Ground-state energy of soft matter in 4 dimensions with the flat-topped repulsion exp(−(r/1.25)⁸)

Identical classical particles lie in 4 dimensions at mean density 1, with the pair energy v(r) = exp(−(r/1.25)⁸). They may coincide. Bound e₀, the infimum of the energy per particle e over all periodic configurations, with any cell and any number of particles in it.

Bounds are rounded outwards (lower ones down, upper ones up). Unless stated otherwise, gaps come from the printed bounds.

Poisson summation gives, for any smooth and rapidly falling radial h,
e = [ĥ(0) − h(0)]/2 + ½ Σ n (v − h)(r) + ½ Σ m ĥ(k),
where n is the mean number of partners at distance r, m ≥ 0 is the Bragg intensity at |k| > 0 (1 for each reciprocal vector of a lattice), and transforms use exp(−2πik·x). The first term is Cohn and Kumar's bound if h ≤ v and ĥ ≥ 0. Numerically v̂(0) = 10.68, and v̂ dips to −0.45 at k = 0.82, so h = v isn't allowed. The D₄ crystal has its first Bragg shell at 1.189, and putting that at the dip would take (1.189/0.82)⁴ = 4.4 particles per site.

The best trial crystal from a wider scan, and four of its rivals, with each pair on a site costing v(0) = 1. Both v and e use the unrounded r, and e covers all shells, with the tail bounded.
crystal | per site | first three r (n) on other sites | v(r) | e, at most
D₄ | 3 | 1.565 (72), 2.213 (72), 2.711 (288) | 0.00238, <10⁻¹², <10⁻¹² | 1.0858
A₄ | 3 | 1.522 (60), 2.152 (90), 2.636 (180) | 0.00797, <10⁻¹², <10⁻¹² | 1.240
D₄ | 4 | 1.682 (96), 2.378 (96), 2.913 (384) | 2.17×10⁻⁵, <10⁻¹², <10⁻¹² | 1.502
A₄ | 4 | 1.636 (80), 2.313 (120), 2.833 (240) | 0.000186, <10⁻¹², <10⁻¹² | 1.508
A₄* | 4 | 1.547 (40), 1.894 (80), 2.446 (80) | 0.00410, <10⁻¹², <10⁻¹² | 1.582
Thick alternating slabs of two crystals do better: D₄ with 3 per site (volume 0.99 per particle, e ≤ 1.096706) and D₄ with 2 per site (volume 1.37 per particle, e ≤ 0.655640). The lever rule gives them 37/38 and 1/38 of the particles, so e₀ ≤ 1.0851.

A certificate of degree 3. With x = 0.6πr² and y = πk²/0.6, the transform takes x, x², x³ times e⁻ˣ to 2 − y, 6 − 6y + y², 24 − 36y + 12y² − y³ times 0.6^(−2) e⁻ʸ. So
h = (0.997 + 0.123x + 0.115x² − 0.0385x³) e⁻ˣ has
ĥ = 0.6^(−2) (1.009 + 0.573y − 0.347y² + 0.0385y³) e⁻ʸ.
Interval arithmetic proves h ≤ v and ĥ ≥ 0. It's nearly tight at r = 0 (v = 1.000, h = 0.9970), r = 1.55 (v = 0.003737, h = 0.003636) and k = 0.97 (ĥ = 0.00027). With ĥ(0) = 2.8028 it gives e₀ ≥ 0.90.

Higher degrees, verified in the same way, with the best of five widths. Gaps are relative to the upper bound. The shells (uncertified) are the first with a weight over 0.001 in the relaxed optimum, the cheapest n, m ≥ 0 that obey Poisson's formula to that degree. No configuration need have them.
degree | x/πr² | r (n) | k (m) | lower bound | gap | seconds (for that width)
3 | 0.6 | 0 (1.56), 1.554 (78.3) | 0.971 (30.6) | 0.912 | 16% | 0.05
7 | 0.6 | 0 (1.73), 1.551 (73.4), 2.491 (275) | 0.939 (26.9), 1.507 (101) | 0.9987 | 8.0% | 0.06
15 | 0.6 | 0 (1.75), 1.55 (72.7), 2.437 (212) | 0.935 (26.4), 1.471 (76.9) | 1.0095 | 7.0% | 0.07
27 | 0.6 | 0 (1.75), 1.55 (72.7), 2.435 (208) | 0.935 (26.4), 1.468 (75.8) | 1.0099 | 6.9% | 0.1
41 | 1.2 | 0 (1.75), 1.55 (72.7), 2.434 (208) | 0.935 (26.4), 1.468 (75.7) | 1.0099 | 6.9% | 0.3
So 1.0099 ≤ e₀ ≤ 1.0851.

The gap, from unrounded values, shell by shell in the best trial state (within a slab, m is multiplied by its density):
crystal, per site | shell | n or m | share of gap
D₄, 3 | r = 0 | 2 | under 0.1%
D₄, 3 | r = 1.561 | 72 | 4.8%
D₄, 3 | k = 0.906 | 24.2 | 15.7%
D₄, 3 | k = 1.281 | 24.2 | 36.0%
D₄, 2 | r = 0 | 1 | under 0.1%
D₄, 2 | r = 1.53 | 48 | 0.4%
D₄, 2 | k = 0.924 | 17.5 | under 0.1%
D₄, 2 | k = 1.307 | 17.5 | 0.5%
The density difference between the slabs, which is intensity near k = 0, supplies 5.5%. Farther shells supply 37.1%.

The last h also proves e₀ ≥ 1.5099ρ − 0.5 at every density ρ. If no two particles are closer than r₀, h ≤ v is only needed beyond it, and degree 41 gives e ≥ 1.0243 for r₀ = 0.1, e ≥ 1.0695 for r₀ = 0.2 and e ≥ 1.1543 for r₀ = 0.3. So no configuration that keeps all particles 0.3 apart can reach e₀.